Replacing the long-range repulsion in a C₁₁H₁₁ radical with one octagon by a short-range lower bound

The molecule is C₁₁H₁₁, with the SMILES [CH2]C1=CC=CC(=C)C=CC1=C. Its 11 carbons, numbered in that order, have one π orbital each, and the 11 bonds are 1–2–…–7, 8–9–10–11, 2–10 and 6–8. The Hamiltonian is H = −t Σ hᵢⱼ + U Σ nᵢ↑nᵢ↓ + Σ Vᵢⱼ(nᵢ − 1)(nⱼ − 1), where hᵢⱼ = Σσ (c†ᵢσ cⱼσ + h.c.) hops along a bond. Here t = 2.4 eV and U = 11.13 eV. The geometry is idealized as flat, with bonds of 1.4 Å, regular rings and radial bonds from the rings. The last sum has each pair of atoms once. At r Å apart, Vᵢⱼ is the Mataga–Nishimoto form U/(1 + Ur/14.4) rounded to 0.01 eV, which at the shortest distances gives 5.35 eV at 1.40 Å, 3.98 eV at 2.328 Å and 3.82 eV at 2.472 Å.

E₀ is the lowest energy of this finite Pariser–Parr–Pople model with 11 π electrons. How much of the repulsion can a short-range model keep, while staying below it as an operator?

Bounds are rounded outwards (lower ones down, upper ones up), and the uniform repulsion W is rounded down. Errors come from the printed numbers.

Up to one-body terms the repulsion is ½Σᵢⱼ Vᵢⱼnᵢnⱼ, with Vᵢᵢ = U. Some of its rows are:
atom 1: 11.13, 5.35, 3.98, 2.88, 2.40, 2.27, 1.86, 2.40, 2.88, 3.98, 3.82
atom 2: 5.35, 11.13, 5.35, 3.71, 3.08, 2.91, 2.27, 3.08, 3.71, 5.35, 3.98
atom 3: 3.98, 5.35, 11.13, 5.35, 3.71, 3.08, 2.40, 2.91, 3.08, 3.71, 2.88
atom 4: 2.88, 3.71, 5.35, 11.13, 5.35, 3.71, 2.88, 3.08, 2.91, 3.08, 2.40
atom 5: 2.40, 3.08, 3.71, 5.35, 11.13, 5.35, 3.98, 3.71, 3.08, 2.91, 2.27
atom 6: 2.27, 2.91, 3.08, 3.71, 5.35, 11.13, 5.35, 5.35, 3.71, 3.08, 2.40

Put xᵢ = nᵢ − 1, so that Σxᵢ = 0; all eigenvalues below are on such neutral vectors. If V − W is positive semidefinite on them, dropping ½x·(V − W)x can only lower the energy. This is Onsager's argument, and it leaves the repulsion W and a one-body potential. The simpler model's ground state, tried in the full H, also gives an upper bound. A uniform on-site W can be as large as V's least eigenvalue, 4.523 eV, whose charge pattern is (0.13, −0.45, 0.31, −0.28, 0.26, −0.32, 0.06, 0.29, −0.33, 0.46, −0.14). With W = 4.52 eV, the dropped term's mean in H's numerical ground state is spread over V's eigenvectors as follows.

eigenvalue v | ⟨x²⟩ along it | ½(v − 4.52)⟨x²⟩
4.523 | 0.5298 | 0.001
4.798 | 0.4836 | 0.067
4.980 | 0.4889 | 0.112
5.767 | 0.3995 | 0.249
6.079 | 0.3910 | 0.305
6.585 | 0.2789 | 0.288
7.649 | 0.1789 | 0.280
8.404 | 0.1625 | 0.316
12.005 | 0.0705 | 0.264
15.083 | 0.0700 | 0.370

A small semidefinite program then chooses, for each of three ranges, a W that is positive semidefinite on neutral vectors and makes that mean nearly least, and V − W ⪰ 0 is checked exactly after rounding. The longest-ranged W is not shown. The table has each entry where some W isn't 0.

atom or pair | V | W on-site | W up to one bond
1 | 11.13 | 6.52 | 6.98
2 | 11.13 | 3.55 | 6.16
3 | 11.13 | 5.49 | 5.60
4 | 11.13 | 4.07 | 7.17
5 | 11.13 | 5.20 | 6.83
6 | 11.13 | 3.78 | 5.14
7 | 11.13 | 7.34 | 6.29
8 | 11.13 | 4.88 | 6.84
9 | 11.13 | 5.05 | 6.53
10 | 11.13 | 3.71 | 5.58
11 | 11.13 | 6.31 | 5.91
1–2 | 5.35 | 0 | 1.03
2–3 | 5.35 | 0 | 0.58
2–10 | 5.35 | 0 | 0.84
3–4 | 5.35 | 0 | 1.06
4–5 | 5.35 | 0 | 1.57
5–6 | 5.35 | 0 | 0.70
6–7 | 5.35 | 0 | 0.09
6–8 | 5.35 | 0 | 0.59
8–9 | 5.35 | 0 | 1.39
9–10 | 5.35 | 0 | 0.59
10–11 | 5.35 | 0 | 0.30

Each interacting model's energy is certified by Barta's inequality in Lieb's cone of spin-reflection-positive states, in about 3.8 s. The best determinant found gives −17.260 eV, which is 1.978 eV above the last row's upper bound. Errors are measured from that bound, as shares of this correlation energy.

W | largest eigenvalue of V − W | dropped term's mean in H's state | Σ⟨nᵢ↑nᵢ↓⟩ in the simpler model | E₀ ≥ | E₀ ≤ | lower bound's error
none (Hartree) | 15.08 | 9.152 | 2.69 | −32.011 | −15.229 | 646%
uniform on-site | 10.56 | 2.252 | 1.82 | −21.826 | −18.817 | 131%
on-site | 10.04 | 1.676 | 1.72 | −21.145 | −18.951 | 96%
up to one bond | 8.11 | 0.738 | 1.63 | −20.041 | −19.159 | 41%
up to two bonds | 4.82 | 0.383 | 1.58 | −19.640 | −19.218 | 20%
all of V | 0.00 | 0.000 | 1.53 | −19.239 | −19.238 | –

Cutting V off in the fluctuations x, while keeping the one-body potential, isn't safe. Taking U alone or U and the bonds' Vᵢⱼ as W leaves least eigenvalues of −6.61 and −7.27 eV in V − W, and gives energies of about −13.218 and −19.305 eV, the first of which is above E₀.